The Ising ferromagnet in a field on a two-dimensional net with coordination 2, 3 and 4, from its Lee–Yang zeros

The infinite net has sites A, B, C and D in each cell (r₁,r₂). The bonds are A–C, A–C(−1,0), A–C(0,−1), B–C, B–D, B–D(0,−1) and their translates, where a bare letter means cell 0. Relative to all spins up, each bond of unlike spins has weight u = e^(−2βJ) = 2/5, and each down spin z = e^(−2βh) = 1/3. Bound p = lim (ln Z)/N per site.

Bounds, including that on the zeros' angle, are rounded outwards (lower ones down, upper ones up). Gaps come from the printed numbers.

By Lee and Yang all zeros lie at z = e^(iθ), so p is the mean of g(x) = ½ ln(4/9 + (1/3)x) over x = 2 − 2cos θ in [0, 4], and g's derivatives alternate in sign. The cluster expansion p = Σ bₖzᵏ gives cₖ = ⟨cos kθ⟩ = −k bₖ, and then ⟨x⟩ = 2 − 2c₁, ⟨x²⟩ = 6 − 8c₁ + 2c₂, and so on.

A cell has one site of coordination 2, two sites of coordination 3 and one site of coordination 4, six bonds, no triangles and no four-rings. Expanding the density of down spins on Weitz's tree of self-avoiding walks gives, per cell of four sites:
4b₁ = u² + 2u³ + u⁴, so c₁ = −49/625
4b₂ = 2u³ − (1/2)u⁴ + 2u⁵ − u⁶ − 4u⁷ − (1/2)u⁸, so c₂ ≈ −0.06235
4b₃ = u³ + u⁴ − 2u⁵ + (7/3)u⁶ + 2u⁷ − 13u⁸ − (22/3)u⁹ + 10u¹⁰ + 7u¹¹ + (1/3)u¹², so c₃ ≈ −0.05464
4b₄ = 2u⁴ − u⁵ − 3u⁶ + 3u⁷ + (31/4)u⁸ − 16u⁹ − 51u¹⁰ + 28u¹¹ + (171/2)u¹² − 3u¹³ − 42u¹⁴ − 11u¹⁵ − (1/4)u¹⁶, so c₄ ≈ −0.03159
4b₅ = u⁴ + u⁵ − 5u⁶ + u⁷ + 9u⁸ + 11u⁹ − (69/5)u¹⁰ − 160u¹¹ − 30u¹² + 437u¹³ + 196u¹⁴ − (2223/5)u¹⁵ − 280u¹⁶ + 139u¹⁷ + 123u¹⁸ + 16u¹⁹ + (1/5)u²⁰, so c₅ ≈ −0.02502
4b₆ = 2u⁵ − (5/2)u⁶ − 7u⁷ + (31/2)u⁸ + (101/3)u⁹ − 15u¹⁰ − 107u¹¹ − (1567/6)u¹² − 231u¹³ + 1139u¹⁴ + (5291/3)u¹⁵ − (3459/2)u¹⁶ − 3351u¹⁷ + (2411/3)u¹⁸ + 2697u¹⁹ + 343u²⁰ − (2335/3)u²¹ − (587/2)u²² − 22u²³ − (1/6)u²⁴, so c₆ ≈ −0.01429
The next cₖ are about −0.0171, −0.0145, −0.0161, −0.0145, −0.0156, −0.0142, −0.0140, −0.0130.

For k = 0, 1, …, the moments mₖ = ⟨xᵏ⟩ begin 1, 1348/625, 2540038/390625, then about 21.7131, 76.1003, 274.300. The means of (4 − x)xᵏ begin 1152/625, 829962/390625, then about 4.29692, 10.7520, 30.1011. These means, and the rules and series below, use the unrounded cₖ.

A Gauss, Radau or Lobatto rule replaces the spectrum by a few weighted nodes with the same moments up to order K, fixing none, one or both ends of x's range as nodes. The others are the roots of a polynomial that is orthogonal under the weight which vanishes at those ends. The rule integrates a Hermite interpolant of g, whose remainder has one sign, so rules with a node at 0 give lower bounds and the others upper bounds.
K = 1: Lobatto gives (288/625) g(0) + (337/625) g(4) ≈ −0.187 + 0.155, so p ≥ −0.032.
   Gauss gives g(1348/625), so p ≤ 0.076.
K = 2: Radau gives 0.2846 g(0) + 0.7154 g(3.015) ≈ −0.1154 + 0.1328, so p ≥ 0.017.
   Radau gives 0.6474 g(1.153) + 0.3526 g(4) ≈ −0.0608 + 0.1014, so p ≤ 0.041.
K = 3: Lobatto gives 0.19815 g(0) + 0.53124 g(2.0224) + 0.2706 g(4) ≈ −0.08034 + 0.02976 + 0.07785, so p ≥ 0.0272.
   Gauss, from the roots of x² − 4.154342x + 2.457588, gives 0.47078 g(0.71443) + 0.52922 g(3.4399) ≈ −0.089887 + 0.122888, so p ≤ 0.0331.
K = 4: Radau, from the roots of x² − 5.0445x + 5.1413, gives 0.14857 g(0) + 0.42152 g(1.4175) + 0.4299 g(3.627) ≈ −0.06024 − 0.01827 + 0.10809, so p ≥ 0.0295.
   Radau, from the roots of x² − 3.1384x + 1.2865, gives 0.3629 g(0.4848) + 0.4216 g(2.654) + 0.2155 g(4) ≈ −0.0909 + 0.0600 + 0.0620, so p ≤ 0.0311.

Gaps are relative to the last row's midpoint, p ≈ 0.0304, and some odd K are skipped.
K | p ≥ | p ≤ | gap/p
5 | 0.03017 | 0.03060 | 1.4%
6 | 0.03033 | 0.03046 | 0.43%
7 | 0.030376 | 0.030412 | 0.12%
8 | 0.030389 | 0.030400 | 0.036%
10 | 0.03039430 | 0.03039524 | 0.0031%
12 | 0.030394748 | 0.030394835 | 0.00029%
13 | 0.030394779 | 0.030394807 | 9.2×10⁻⁵%
These rules and 14 exact moments took 3 s. Up to K = 1 the lower rules don't beat the trivial p ≥ 0. The cluster expansion begins with about 0.02613 + 0.003464 + 0.0006746 + 9.749×10⁻⁵ ≈ 0.03037. Over a range of z, until the bounds grow wide, K = 8 gives:
z | p ≥ | p ≤
1/10 | 0.008170 | 0.008171
1/4 | 0.021869 | 0.021870
1/3 | 0.030389 | 0.030400
1/2 | 0.04979 | 0.05017
3/4 | 0.081 | 0.095

The magnetization is M = ⟨(8/9)/(4/9 + (1/3)x)⟩. That function's derivatives have the opposite signs, so the K = 13 rules swap sides and give 0.92878190 ≤ M ≤ 0.92878265. The lowest node of the upper rule for p, x = 0.0748, proves that zeros come within 0.275 radians of z = 1.